The vertical singlet–triplet gap of acenaphthylene, by partitioning

Acenaphthylene, C₁₂H₈, has the SMILES C1=Cc2cccc3cccc1c23, whose order numbers its heavy atoms. It is held planar, with these (y, z) in Å and their images under y → −y: C1 (−0.68, −2.38), C3 (1.16, −0.99), C4 (2.39, −0.36), C5 (2.43, 1.07), C6 (1.28, 1.84), C7 (0, 1.22), C12 (0, −0.18). Hydrogens lie on the outer bisectors, with C–H = 1.09 Å. Ĥ is the Coulomb Hamiltonian of 8 of its 12 valence π electrons (72 electrons in all are frozen) in 8 orbitals: π₃² π₄² π₅² π₆² of Hartree–Fock (RHF) in 6-31G, and the lowest 4 of the 6 virtual π combinations closest to the STO-3G space. Its rounded integrals define a finite-basis problem, not the continuum one. Energies are in mEh, with totals counted from E(RHF) = −458.908 Eh. The Fock levels are π₃ −443 (18% each on C1 and C2), π₄ −319 (22% on C7), π₅ −299 (17% each on C11 and C3), π₆ −298 (24% each on C1 and C2), π₇ 118 (14% each on C6 and C8), π₈ 215, π₉ 297 (20% each on C1 and C2) and π₁₀ 302 (16% each on C6 and C8). Percentages are uncertified weights of orbitals on atoms and, below, of vectors in excitations i → a of the RHF determinant (only the largest are listed). The active orbitals are then relaxed to minimize the mean energy of the two states below (CASSCF), and keep their names.

Bound G = E(triplet) − E(singlet) between the lowest states of each spin in these orbitals (labels in C₂v), from growing sets of perturbatively selected configurations. Bounds are rounded outwards. Widths are taken from the printed bounds; other table entries, intermediate steps and diagnostics use unrounded values.

As an exception, the bounds on G come from the printed bounds on the two energies. The Ritz bound U is rounded up.

Each set starts from the heaviest configuration in its spin's lowest state, as found by an untimed diagonalization. The kept configurations give a Ritz bound U, with residual r. Replacing Ĥ's block among the others by anything smaller gives a lower bound, as a small Schur complement. Two choices are a flat floor q, and a scaled diagonal U + κ(D − U), with D each configuration's mean energy. The best q and κ are found from that whole block, and proved by Cholesky factorizations. For small r, the scaled bound is usually about U − e₂/κ, where e₂ = Σr²/(D − U) is the second-order correction.

The singlet (900 ¹A₁ states) starts from RHF's occupations. Its largest second-order terms are 10.8 (π₄ π₅ → π₇ π₈), 5.99 (π₃ π₆ → π₇ π₉) and 5.75 (π₄² → π₈²). With a residual norm of 220.29 and q = 132, the flat bound is 66.71 − √(65.29² + 220.29²) ≈ −163.1.
kept | ms | U | ‖r‖ | q | flat bound | e₂ | κ | scaled bound | state that limits κ
1 | 220 | 1.5 | 220 | 132 | −163.1 | 77.5 | 0.32 | −139.1 | 22% π₅ → π₇
5 | 210 | −17.8 | 193 | 135 | −149.5 | 51.8 | 0.36 | −120.6 | 18% π₅ → π₇
20 | 210 | −51.1 | 141 | 143 | −133.4 | 22.9 | 0.46 | −97.8 | 28% π₅ → π₇
68 | 200 | −69.9 | 81.2 | 158 | −105.1 | 5.46 | 0.54 | −81.2 | 41% π₅ → π₇
175 | 240 | −74.2 | 50.8 | 250 | −83.9 | 1.93 | 0.59 | −77.9 | 9.6% π₅ π₆² → π₇² π₉
405 | 430 | −76.06 | 22.0 | 273 | −77.69 | 0.313 | 0.71 | −76.53 | 3.7% π₆ → π₁₀
With 175 kept, the scaled bound is 1.5 under the uncertified −76.410, and the flat one 7.5. Plain U − e₂ is no bound: with 1 kept it gives −76.0, above that −76.410.

The triplet (1192 ³B₂ states) starts from π₆ → π₇. Left outside is a state that is 83% π₄ → π₇, too low for a useful κ. With a residual norm of 213.67 and q = 109, the flat bound is 119.52 − √(10.52² + 213.67²) ≈ −94.5.
kept | ms | U | ‖r‖ | q | flat bound | e₂ | κ | scaled bound | state that limits κ
1 | 270 | 130.1 | 214 | 109 | −94.5 | – | – | – | 83% π₄ → π₇
8 | 530 | 91.7 | 189 | 110 | −92.3 | 57.1 | 0.12 | −65.1 | 82% π₄ → π₇
30 | 470 | 70.2 | 161 | 175 | −55.9 | 35.3 | 0.39 | −5.2 | 65% π₅ → π₈
81 | 460 | 46.6 | 109 | 180 | −32.2 | 13.4 | 0.45 | 15.3 | 65% π₅ → π₈
237 | 520 | 36.6 | 71.6 | 398 | 20.0 | 4.69 | 0.60 | 27.9 | 23% π₅² → π₇ π₁₀
539 | 910 | 32.0 | 33.8 | 439 | 28.7 | 0.910 | 0.70 | 30.5 | 11% π₄ π₅² → π₇ π₈²
With 237 kept, the scaled bound is 3.0 under the uncertified 30.923, and the flat one 11. Plain U − e₂ is no bound: with 8 kept it gives 34.6, above that 30.923. Ignoring the signs outside the kept 237, as Gershgorin's discs do, would cut κ from 0.60 to −0.46.

Factorizations show that no other symmetry of either spin in this space falls below its bound. Row by row, with the better lower bound, G lies in [−96.0, 269.2], [−47.3, 212.3], [45.9, 168.0], [85.2, 127.8], [102.1, 114.5] and [106.56, 108.53]. The last is [2.899, 2.954] eV, with a width of 1.8% of the uncertified |G| = 107.3 mEh. In this space the singlet is lower, as row 3 is the first to show.